The Lipkin–Meshkov–Glick model with 14 fermions: bounds from sums of squares

14 fermions occupy two 14-fold levels a distance 40 apart, in the multiplet of largest quasi-spin. They have the pair-scattering term −(S₊² + S₋²)/2 and an exchange term −2 (S_x² + S_y²). On the 15 states of S = 7, with [S_x, S_y] = iS_z,
H = −3 S_x² − S_y² + 40 S_z.
Bound the lowest eigenvalue E.

Bounds are rounded outwards (lower ones down, upper ones up). Gaps and percentages come from the printed numbers, unless stated otherwise.

A coherent state along the unit vector n has ⟨S_x²⟩ = 45.5 n_x² + 3.5, so ⟨H⟩ = −136.5 n_x² − 45.5 n_y² + 280 n_z − 14. At n = (0, 0, −1), E ≤ −294.00. At the unrounded minimum the curvatures of ⟨H⟩/S are 1.000 and 27.00, so harmonic fluctuations would lower its −294.000 by (√27.00 − √1.000)²/4, to −298.402 (uncertified). With m the projection on the unrounded best n, the states m = 6 and 5 lie 14.0 and 32.0 above m = 7, and |⟨7|H|5⟩| ≈ 9.54. Mixing m ≥ 5 gives E ≤ −296.627, m ≥ 3 gives E ≤ −297.009 and m ≥ −1 gives E ≤ −297.035.

Berezin–Lieb. H is an integral over coherent-state projectors, which resolve the identity, of a function found by S_x → 8 n_x and S_x² → 8·8.5 n_x² − 4. So E is at least that function's minimum on the sphere. The function is −204 n_x² − 68 n_y² + 320 n_z + 16. Adding 204 (n² − 1) and completing squares, E ≥ 16 − 204 − 160²/204 ≥ −313.50.

Real squares. Adding 3 times the Casimir S_x² + S_y² + S_z² = 56 gives H + 168 = 2 S_y² + 3 S_z² + 40 S_z. Completing each square, E ≥ −168 − 20²/3 ≥ −301.34. Equality would need the sharp values S_y = 0 and S_z ≈ −6.67, against ΔS_x ΔS_y ≥ |⟨S_z⟩|/2 ≈ 3.335.

Complex squares are positive too, and bring in the commutators:
A = 0.1 S_x − 0.45 iS_y, A†A = 0.01 S_x² + 0.2025 S_y² + 0.045 S_z,
B = 3.1 S_z + 19.775, B†B = 9.61 S_z² + 122.605 S_z + 391.050625.
With 3.1 times the Casimir,
H + 173.6 = 0.1 S_x² + 2.1 S_y² + 3.1 S_z² + 40 S_z = A†A/0.1 + B†B/3.1 + r S_y² − 19.775²/3.1,
where r = 2.1 − 0.45²/0.1 ≈ 0.075 > 0. So E ≥ −173.6 − 19.775²/3.1 ≥ −299.75.

Diagonalization gives E ≤ −297.03535, which is about 3.04 below the best coherent state's −294.000. Gaps are shares of that 3.04. The ground state's unrounded moments give ⟨A†A/0.1⟩ ≈ 0.75, ⟨B†B/3.1⟩ ≈ 1.8 and ⟨r S_y²⟩ ≈ 0.11. The harmonic estimate is too low by 45%. The best sums of squares of polynomials of degree d in the spin give these bounds, beside the (uncertified) moments of their dual solutions. Each row has its own certificate, which isn't printed, so d = 1 can beat the rounded squares above.
d | operators | E ≥ | gap | ⟨S_x²⟩ | ⟨S_y²⟩ | ⟨S_z²⟩ | ⟨S_z⟩ | time
1 | 4 | −299.69270 | 87% | 14.62 | 0.70 | 40.68 | −6.38 | 20 ms
2 | 9 | −297.03683 | 0.049% | 7.96 | 1.49 | 46.55 | −6.79 | 50 ms
3 | 16 | −297.03536 | 0.00033% | 7.95 | 1.49 | 46.56 | −6.79 | 0.1 s
exact | – | −297.03536 | – | 7.95 | 1.49 | 46.56 | −6.79 | –

For other spins, with the linear terms multiplied by S/7, the energy, that scale and each method's gap are below. The row S = 7 uses the figures above, and the others unrounded ones.
S | E ≤ | scale | Berezin–Lieb | real squares | d = 1 | d = 2
7/2 | −78.05 | 1.05 | 995% | 241% | 146% | ≤0.01%
7 | −297.03 | 3.04 | 542% | 142% | 87% | 0.049%
14 | −1156.01 | 7.93 | 348% | 92% | 61% | 0.13%
28 | −4556.21 | 18.1 | 273% | 73% | 54% | 0.32%